An electron in a fourfold-symmetric island with 9 facets

In nm, the crystal is cut out by z ≥ 0, x + z ≤ 3 and x + y + 3z ≤ 6, with their images under x → −x, y → −y and x ↔ y. Bound the lowest eigenvalue λ of the continuum −∇² with hard walls, and the confinement energy 38.1λ/m meV for an effective mass of m = 0.067 electron masses.

Bounds are rounded outwards (lower ones down, upper ones up). Gaps, percentages and energies in meV come from the printed bounds.

facet | copies | corners | area | distance from (0, 0, 1) | copies×area/distance
z = 0 | 1 | (−3, −3, 0), (3, −3, 0), (3, 3, 0), (−3, 3, 0) | 36 | 1 | 36
x + z = 3 | 4 | (3, −3, 0), (3, 3, 0), (3/2, 0, 3/2) | 9√2/2 | √2 | 18
x + y + 3z = 6 | 4 | (0, 0, 2), (3/2, 0, 3/2), (3, 3, 0), (0, 3/2, 3/2) | 3√11/2 | 3√11/11 | 22

The volume is 12 + 12 + 6 = 30, and a ball of that volume has a lower level (Faber–Krahn), so λ ≥ 2.656. A trial state that is constant on scaled copies of the surface gives λ ≤ π²Σ(area/distance)/(3×volume) ≈ π²×76.000/(3×30.000), at most 8.335.

The section at height z has the area S = 36 − 24z + 2z² for 0 ≤ z ≤ 3/2 and 72 − 72z + 18z² for 3/2 ≤ z ≤ 2. By Faber–Krahn in the plane it costs at least V = (2.4048255…)²π/S, so the lowest level of −f″ + Vf is a lower bound. With each slab's least V, integrate −f″ + Vf = 4.06f downwards from f(2) = 0:

down to z | largest S | V ≥ | −f′/f
1.9 | 0.1800 | 100 | 13.0
1.8 | 0.7200 | 25.2 | 6.76
1.7 | 1.620 | 11.2 | 4.49
1.6 | 2.880 | 6.30 | 3.26
1.5 | 4.500 | 4.03 | 2.46
1.4 | 6.320 | 2.87 | 1.87
1.3 | 8.180 | 2.22 | 1.42
1.2 | 10.08 | 1.80 | 1.04
1.1 | 12.02 | 1.51 | 0.712
1 | 14.00 | 1.29 | 0.403
0.9 | 16.02 | 1.13 | 0.103
0.8 | 18.08 | 1.00 | −0.204
0.7 | 20.18 | 0.900 | −0.534
0.6 | 22.32 | 0.813 | −0.912
0.5 | 24.50 | 0.741 | −1.37
0.4 | 26.72 | 0.679 | −1.99
0.3 | 28.98 | 0.626 | −2.93
0.2 | 31.28 | 0.580 | −4.67
0.1 | 33.62 | 0.540 | −9.52
0 | 36.00 | 0.504 | −269

With no node, λ ≥ 4.06. Among states even under x → −x and y → −y, Liu's Crouzeix–Raviart bound (9726 faces) puts the first two levels above 4.55 and 7.99. Given the second, Lehmann–Goerisch turns each Ritz upper bound into a lower one, here with polynomials on 76 tetrahedra:

degree | functions | lower | upper | gap/upper | time
2 | 85 | 4.92 | 5.40 | 8.9% | 20 ms
3 | 304 | 5.200 | 5.235 | 0.67% | 50 ms
4 | 742 | 5.2201 | 5.2246 | 0.086% | 0.1 s
6 | 2579 | 5.22281 | 5.22351 | 0.013% | 0.6 s

With 5.22281 ≤ λ ≤ 5.22351, the energy is 2969.98 to 2970.39 meV, of which Faber–Krahn proves 51% and the slices 78%. The lowest level that is odd under x → −x lies in [7.678, 7.690], by the same method, so it is 1395.7 to 1403.0 meV higher.